Bounds on the spin states of a tetrahedral d⁵ complex

The cluster has eight orbitals and 11 electrons, with model parameters in eV:
- ion A: orbitals xz, yz, xy, z² and x²−y² at ε = −14.2, with xz, yz and xy raised by 1; U = 4, J = 0.6
- ligand L: orbitals xz, yz and xy at ε = 0; no interaction
Each atom has Σ εᵢnᵢ + U Σ nᵢ↑nᵢ↓, plus Kanamori's (U − 5J/2)nᵢnⱼ − 2J Sᵢ·Sⱼ + J(c†ᵢ↑c†ᵢ↓cⱼ↓cⱼ↑ + h.c.) for each pair of its orbitals. The hopping −t Σσ (c†ᵢσ cⱼσ + h.c.) has t = 1 for A(xz)–L(xz), A(yz)–L(yz) and A(xy)–L(xy). Ligand orbitals are named after the d orbitals whose symmetry they share.

E(S) is this finite model's lowest energy with total spin S, measured from −46 eV, the rounded minimum without hopping. Which spin is lowest, and how much of the Hilbert space does a proof need?

Bounds are rounded outwards (lower ones down, upper ones up, after a tiny safety margin that can shift even round values). Unless stated otherwise, differences and percentages come from the printed numbers, and those marked ≤ are rounded up.

Write n(s) for an atom with n electrons and spin s. The atomic multiplets used below are
- A: 5(5/2) at −46; 5(3/2) at −43.566; 5(1/2) at −42.435; 6(2) at −45 and −44; 6(1) at −43.252, −42.6 and −41.8; 6(0) at −42.052; 7(3/2) at −41.8 and −40.8; 7(1/2) at −40
- L: 0 for any filling

Sort the states of spin S into classes by the multiplet on each atom. If a state's parts have lengths xₖ, then ⟨H⟩ ≥ Σ fₖxₖ² − 2Σ τₖₗxₖxₗ, where fₖ is class k's atomic energy and τₖₗ, for l < k, is the norm of the hopping between two classes. So this comparison matrix's lowest eigenvalue bounds E(S) from below. H also conserves the parity of the electron count in each of {A(xz), L(xz)}, {A(yz), L(yz)}, {A(xy), L(xy)}, A(z²) and A(x²−y²), so each parity sector can have its own matrix, and E(S) is at least the least of their bounds. Numerically a lowest state lies in (odd, even, even, even, even) for S = 1/2, (odd, even, odd, odd, even) for S = 3/2 and (odd, odd, odd, odd, odd) for S = 5/2. There the matrix has 33 classes for S = 1/2, 15 classes for S = 3/2 and four classes for S = 5/2, of which the table lists the main ones.

class | A L | f | τ to earlier rows, S = 1/2 | τ to earlier rows, S = 3/2 | τ to earlier rows, S = 5/2 | x² at the bound, S = 5/2 | true weight
1 | 5(5/2) 6(0) | 0 | no such state | no such state | – | 0.675 | 0.675
2 | 6(2) 5(1/2) | 1 | no such state | – | no such state | – | –
3 | 6(2) 5(1/2) | 2 | no such state | no such state | 1.73 to 1 | 0.301 | 0.301
4 | 5(3/2) 6(0) | 2.434 | no such state | 1.08 to 2 | no such state | – | –
5 | 6(1) 5(1/2) | 2.748 | – | no such state | no such state | – | –
6 | 6(1) 5(1/2) | 3.4 | no such state | 1.27 to 4 | no such state | – | –
7 | 5(1/2) 6(0) | 3.565 | 1.67 to 5 | no such state | no such state | – | –
8 | 6(0) 5(1/2) | 3.948 | 1.25 to 7 | no such state | no such state | – | –
9 | 6(1) 5(1/2) | 4.2 | no such state | 1.03 to 4 | no such state | – | –
10 | 7(3/2) 4(1) | 4.2 | 1.57 to 5 | no such state | no such state | – | –
11 | 7(3/2) 4(0) | 5.2 | no such state | 1.58 to 2, 1.00 to 6, 0.783 to 9 | no such state | – | –
12 | 7(3/2) 4(1) | 5.2 | no such state | 0.866 to 2, 1.12 to 6, 0.584 to 9 | no such state | – | –
13 | 7(1/2) 4(0) | 6 | 1.31 to 5, 1.12 to 8 | no such state | no such state | – | –
14 | 7(1/2) 4(1) | 6 | 0.587 to 5, 1.76 to 8 | no such state | no such state | – | –
the rest | … | … | … | … | … | 0.024 | 0.024

With their entries unrounded, the whole matrices' lowest eigenvalues are at least −0.3327, −0.6574 and −1.1559. Next, keep all states below a cut in f. Alone they give an upper bound. Keeping their coupling to the rest, whose own block is replaced by floors from its comparison matrix, gives a lower bound. For S = 5/2 the cuts keep 1, 16, 37, 46 and 56 of 56 states. The last row is a verified diagonalization, and the others took 5.0 s in all.

method | E(1/2) | E(3/2) | E(5/2)
classes by charge alone | ≥ −0.530 | ≥ −1.284 | ≥ −1.598
classes by multiplet | ≥ −0.499 | ≥ −0.722 | ≥ −1.156
classes by multiplet and parity | ≥ −0.333 | ≥ −0.658 | ≥ −1.156
cut at 1 eV | ≥ −0.333 | ≥ −0.658 | [−1.156, 0.001]
cut at 3 eV | [−0.333, 2.748] | [−0.658, 0.423] | [−1.156, −0.999]
cut at 6 eV | [−0.162, 0.764] | [−0.498, −0.350] | [−1.156, −0.999]
cut at 10 eV | [0.064, 0.229] | [−0.446, −0.392] | [−1.156, −1.150]
cut at 16 eV | [0.077, 0.084] | [−0.440, −0.438] | [−1.156, −1.155]
all states | [0.0773, 0.0774] | [−0.4392, −0.4391] | [−1.1559, −1.1558]

For S = 5/2 the multiplet bound in the sector shown is tight to 10⁻⁶ eV before rounding. The ground state is a sextet, and the quartet is 716.6 to 716.8 meV higher. Given its upper bound, the rows down to classes by multiplet already exclude the other spins shown.

With every hopping scaled, the bound by multiplet and parity and a numerical eigenvector give these brackets.

factor | E(1/2) | E(3/2) | E(5/2) | width/|E(5/2)|
0.25 | [2.416, 2.430] | [0.8980, 0.9000] | [−0.09140, −0.09139] | ≤0.02%
0.5 | [1.680, 1.763] | [0.581, 0.607] | [−0.34271, −0.34270] | ≤0.01%
1.5 | [−2.735, −1.836] | [−2.387, −1.841] | [−2.20045, −2.20044] | ≤0.01%
2 | [−5.339, −3.881] | [−4.345, −3.422] | [−3.37229, −3.37228] | ≤0.01%